Concavity in a coupling for the quantum Fredrickson–Andersen model on an open chain of three sites

The bonds ⟨ij⟩ are 1–2, 2–3. Each site is 0 or 1 (excited, at energy δ), and at least one is excited. A site flips with amplitude −g times its number of excited neighbours. Bound the lowest eigenvalue E(δ) over the whole range given, and at its midpoint the ground-state mean O of dH/dδ, which is the number of excited sites.
  (a) g = 1; −6 ≤ δ ≤ −2
  (b) g = 3 on site 2 and 2 elsewhere; 11 ≤ δ ≤ 13
  (c) g = 3; 3 ≤ δ ≤ 5
  (d) g = 1 on site 2 and 2 elsewhere; 10 ≤ δ ≤ 14

Bounds are rounded outwards (lower ones down, upper ones up). Percentages come from the rounded numbers as printed.

(a) No off-diagonal element is positive, so by Perron–Frobenius some ground state is nonnegative and has every symmetry. Up to the site permutation (1 3), the amplitudes (with their weights) are ψ₁ on 100 (2), ψ₂ on 010 (1), ψ₃ on 110 (2), ψ₄ on 101 (1), ψ₅ on 111 (1). The weight w counts the configurations that share an amplitude. H is symmetric for the squared norm Σ wψ², and ⟨H⟩ = Σ wψ(Hψ)/Σ wψ². On the amplitudes, H acts as
  (Hψ)₁ = δψ₁ − ψ₃
  (Hψ)₂ = δψ₂ − 2ψ₃
  (Hψ)₃ = −ψ₁ − ψ₂ + 2δψ₃ − ψ₅
  (Hψ)₄ = 2δψ₄ − 2ψ₅
  (Hψ)₅ = −2ψ₃ − 2ψ₄ + 3δψ₅

For any positive ψ, the lowest level is a weighted average of the entry-by-entry ratios Hψ/ψ, as the overlap of ψ with that nonnegative ground state shows. So the least ratio is a lower bound (Barta). Barta's bound at the two ends:
  at δ = −6, ψ = (1, 2, 9, 17, 58) gives Hψ = (−15, −30, −169, −320, −1096) and E ≥ −548/29 ≥ −18.90
  at δ = −2, ψ = (3, 6, 16, 27, 50) gives Hψ = (−22, −44, −123, −208, −386) and E ≥ −7.72
A minimum of linear functions is concave, so in between E lies above the chord through these bounds: E ≥ −2.13 + 2.795δ.

The trial state (0, 1, 3, 6, 15) gives
  E ≤ [−6 − 96 − 180 − 270 + (1 + 36 + 72 + 675)δ]/(1 + 18 + 36 + 225) = (−552 + 784δ)/280,
so −13.310 ≤ E(−4) ≤ −13.17. The midpoint's ground state is a trial state at both ends, so E(midpoint ± s) ≤ E(midpoint) ± sO. Thus (−7.72 + 13.17)/2 ≤ O ≤ (−13.17 + 18.9)/2, or 2.725 ≤ O ≤ 2.865. Numerically (uncertified) E(−4) ≈ −13.183 and O ≈ 2.806, so the range is 5.0% of |O|.

(b) Now
  (Hψ)₁ = δψ₁ − 3ψ₃
  (Hψ)₂ = δψ₂ − 4ψ₃
  (Hψ)₃ = −3ψ₁ − 2ψ₂ + 2δψ₃ − 2ψ₅
  (Hψ)₄ = 2δψ₄ − 6ψ₅
  (Hψ)₅ = −4ψ₃ − 6ψ₄ + 3δψ₅

Barta's bound at the two ends:
  at δ = 11, ψ = (40, 54, 19, 2, 4) gives Hψ = (383, 518, 182, 20, 44) and E ≥ 383/40 ≥ 9.57
  at δ = 13, ψ = (39, 52, 16, 2, 3) gives Hψ = (459, 612, 189, 34, 41) and E ≥ 153/13 ≥ 11.76
The chord gives E ≥ −2.475 + 1.095δ.

The trial state (11, 15, 5, 0, 1) gives
  E ≤ [−330 − 300 − 650 − 20 + (242 + 225 + 100 + 3)δ]/(242 + 225 + 50 + 1) = (−1300 + 570δ)/518,
so 10.665 ≤ E(12) ≤ 10.7. The ends then give (11.76 − 10.7) ≤ O ≤ (10.7 − 9.57), or 1.060 ≤ O ≤ 1.130. Numerically E(12) ≈ 10.688 and O ≈ 1.095, so the range is 6.4% of |O|.

(c) Now
  (Hψ)₁ = δψ₁ − 3ψ₃
  (Hψ)₂ = δψ₂ − 6ψ₃
  (Hψ)₃ = −3ψ₁ − 3ψ₂ + 2δψ₃ − 3ψ₅
  (Hψ)₄ = 2δψ₄ − 6ψ₅
  (Hψ)₅ = −6ψ₃ − 6ψ₄ + 3δψ₅

Barta's bound at the two ends:
  at δ = 3, ψ = (29, 58, 49, 34, 45) gives Hψ = (−60, −120, −102, −66, −93) and E ≥ −102/49 ≥ −2.09
  at δ = 5, ψ = (17, 34, 22, 10, 14) gives Hψ = (19, 38, 25, 16, 18) and E ≥ 19/17 ≥ 1.11
The chord gives E ≥ −6.89 + 1.6δ.

The trial state (6, 12, 9, 5, 7) gives
  E ≤ [−324 − 648 − 1350 − 210 − 588 + (72 + 144 + 324 + 50 + 147)δ]/(72 + 144 + 162 + 25 + 49) = (−3120 + 737δ)/452,
so −0.490 ≤ E(4) ≤ −0.38. The ends then give (1.11 + 0.38) ≤ O ≤ (−0.38 + 2.09), or 1.490 ≤ O ≤ 1.710. Numerically E(4) ≈ −0.384 and O ≈ 1.599, so the range is 14% of |O|.

(d) Now
  (Hψ)₁ = δψ₁ − ψ₃
  (Hψ)₂ = δψ₂ − 4ψ₃
  (Hψ)₃ = −ψ₁ − 2ψ₂ + 2δψ₃ − 2ψ₅
  (Hψ)₄ = 2δψ₄ − 2ψ₅
  (Hψ)₅ = −4ψ₃ − 2ψ₄ + 3δψ₅

Barta's bound at the two ends:
  at δ = 10, ψ = (15, 60, 13, 1, 3) gives Hψ = (137, 548, 119, 14, 36) and E ≥ 137/15 ≥ 9.13
  at δ = 14, ψ = (13, 50, 8, 1, 2) gives Hψ = (174, 668, 107, 24, 50) and E ≥ 13.36
The chord gives E ≥ −1.445 + 1.0575δ.

The trial state (3, 11, 2, 0, 0) gives
  E ≤ [−12 − 88 − 100 + (18 + 121 + 16)δ]/(18 + 121 + 8) = (−200 + 155δ)/147,
so 11.245 ≤ E(12) ≤ 11.3. The ends then give (13.36 − 11.3)/2 ≤ O ≤ (11.3 − 9.13)/2, or 1.030 ≤ O ≤ 1.085. Numerically E(12) ≈ 11.274 and O ≈ 1.057, so the range is 5.2% of |O|.